The spin of six strongly repelling electrons on a seven-site cluster with 15 bonds

The seven sites have one orbital each, and the 15 bonds are 1–2–…–7, 1–4, 1–6, 1–7, 2–4, 2–5, 2–7, 3–6, 3–7 and 4–7. The Hamiltonian is H = −t Σ hᵢⱼ + U Σ nᵢ↑nᵢ↓, where hᵢⱼ = Σσ (c†ᵢσ cⱼσ + h.c.) hops along a bond. Here t = −1, so energies are in units of |t|.

This finite Hubbard model holds six electrons, and E(S) is its lowest energy with total spin S. Which spin does the ground state have at large U, and from which U on can that be proved?

Each U that suffices for the proof is rounded up, as are bounds marked ≤, and any U up to which a trial state wins is rounded down. Ratios and percentages come from the printed numbers.

The one-electron levels are −2.76865, −1.34139, −1, 0, 0.27473, 0.44666 and 4.38865. The fully polarized state fills the lowest six, for an energy of −4.3887 at any U. There is one hole, and the product of the matrix elements −t is positive around every loop, so Nagaoka's theorem puts that state among the lowest at U = ∞. Let T be the hopping, P project on states with no doubly occupied site, and Q = 1 − P. At U = ∞ only PTP is left.

S | multiplets in P | in Q | lowest of T | lowest of PTP
0 | 35 | 455 | −10.2201 | −3.3894
1 | 63 | 525 | −9.2201 | −3.8234
2 | 35 | 105 | −7.6040 | −4.1611
3 | 7 | 0 | −4.3887 | −4.3887

The septet wins at U = ∞, and since that state feels no repulsion, its energy E* ≈ −4.3887 is an upper bound at every U. For another spin, let γ be the height of PTP above E*, and κ the depth of T below E*, so that Q(H − E*)Q ≥ U − κ. With B = QTP, the Schur complement shows that this spin lies above E* once U > κ + ‖B(PTP − E*)⁻¹B†‖, and more crudely once U > κ + ‖B‖²/γ. For S = 2 the crude value is about 3.2153 + 18.41/0.2276. Keeping all of QHQ gives the exact U at which the spin passes E*. Each value is rounded up and verified (0.3 s in all), and covers every larger U.

S | κ | γ | ‖B‖² | U that suffices: crude | with the resolvent | with all of QHQ
0 | 5.8314 | 0.9993 | 30.22 | 36.1 | 18.7 | 11.5
1 | 4.8314 | 0.5653 | 26.31 | 51.4 | 21.7 | 15.4
2 | 3.2153 | 0.2276 | 18.41 | 84.2 | 29.8 | 25.5

So the ground state is a septet for every U ≥ 25.5. The crude test asks for 3.3 times that, and the resolvent for 1.17 times. Trial states show where full polarization fails. Moving the top electron to the lowest orbital with its spin reversed gains 3.2153, and costs U times the double occupancy Σ⟨nᵢ↑⟩⟨nᵢ↓⟩ = 2×0.820×0.142 + 2×0.699×0.129 + 0.576×0.191 + 0.707×0.239 + 0.681×0.027 ≈ 0.711. A Gutzwiller factor g on the doubly occupied amplitudes trades one for the other.

g | ⟨T⟩ − E* ≤ | double occupancy ≤ | beats E* for U <
1 | −3.2153 | 0.71120 | 4.52
0.7 | −3.0313 | 0.54683 | 5.54
0.5 | −2.5172 | 0.38105 | 6.60
0.3 | −1.4057 | 0.18142 | 7.74
0.2 | −0.5869 | 0.08967 | 6.54
0.1 | 0.3511 | 0.02404 | never

The best state with one reversed spin beats E* up to U = 25.4. The threshold for full polarization therefore lies between 25.4 and 25.5. The table's best Gutzwiller state gets to 30% of the latter. Uncertified values of E(S) − E*, for the spins that depend on U, are:

U | S = 0 | S = 1 | S = 2
1 | −4.433 | −3.721 | −2.551
2 | −3.285 | −2.782 | −1.994
5 | −1.182 | −1.263 | −0.965
10 | −0.136 | −0.374 | −0.357
20 | 0.418 | 0.137 | −0.062
50 | 0.764 | 0.391 | 0.112
100 | 0.881 | 0.478 | 0.170

Other electron numbers N < 7 go the same way.

N | E* | other S | κ | γ | ‖B‖² | U with the resolvent | with all of QHQ
2 | −4.6188 (S = 0) | 1 | −0.5088 | 0.5088 | 0.00 | 0 | 0
3 | −5.5874 (S = 1/2) | 3/2 | −0.4774 | 0.4774 | 0.00 | 0 | 0
4 | −5.9477 (S = 1) | 0 | 2.2724 | 0.1977 | 24.93 | 45.4 | 39.7
4 | the same | 2 | −0.8377 | 0.8377 | 0.00 | 0 | 0
5 | −5.4764 (S = 3/2) | 1/2 | 3.7437 | 0.0340 | 26.79 | 263 | 257
5 | the same | 5/2 | −0.6411 | 0.6411 | 0.00 | 0 | 0